Elementary eigenfunctions of BH⁵⁺ at E = −2

An electron in ℝ³ has H = −½Δ − 5/r_A − 1/r_B in atomic units, with A and B fixed R apart. In ξ = (r_A+r_B)/R and η = (r_B−r_A)/R, some eigenfunctions are an exponential times a polynomial. At which distances does that happen for axial angular momentum 0 and energy −2? Which levels are these, and what bounds follow at other R?

Bounds are rounded outwards (lower ones down, upper ones up). Slacks come from the printed bounds.

Put p = R and ψ = f(ξ)g(η). Then 2r_Ar_B(H + 2) acts on fg as X + Y, where
X = −(ξ²−1)∂² − 2ξ∂ + p²(ξ²−1) − 6pξ and Y = −(1−η²)∂² + 2η∂ + p²(1−η²) − 4pη,
the last coefficients being R times the charges' sum 6 and difference 4. A solution needs Xf = αf and Yg = −αg. With s = ξ − 1, X acts as follows on the powers of s that multiply e^(−ps):
1 → −4p − 4ps,
s → −2 − 2s − 2ps²,
s² → −8s + (4p − 6)s².
So it keeps polynomials of degree 2. In w = −η − 1, −Y has the same form, and keeps those of degree 1:
1 → −2p − 2pw,
w → −2 + (2p − 2)w.

The leading minors of α minus the first tridiagonal matrix are
α + 4p,
α² + 4pα + 2α,
α³ + 8α² − 16p²α + 12α − 64p².
The leading minors of α minus the second tridiagonal matrix are
α + 2p,
α² + 2α − 4p².
Eliminating α, the two determinants share a root, for p ≠ 0, exactly when 9p² − 10 = 0. That has one positive root. The zeros of f on ξ > 1 and of g on |η| < 1 then say which level it is, by Sturm's theorem, and it is named after its united-atom limit.

p ≈ 1.054, R₀ in [1.054, 1.0541], α ≈ −3.33: f ≈ (ξ+0.71)(ξ−1.97)e^(−pξ) has one node and g ≈ (η−0.63)e^(pη) has one node, so this is 3pσ.

By the virial theorem the product RE falls along a level as R grows. So (−2)R₀/R is a lower bound at every R < R₀, and an upper bound at every R > R₀. Here it is beside enclosures from long Laguerre and Legendre series with proved tails, the slack being its distance from their nearer end:
level | R | bound | enclosure | slack/(−E)
3pσ | 1 | E ≥ −2.109 | [−2.014, −2.013] | 4.7%
3pσ | 1.1 | E ≤ −1.916 | [−1.989, −1.988] | 3.6%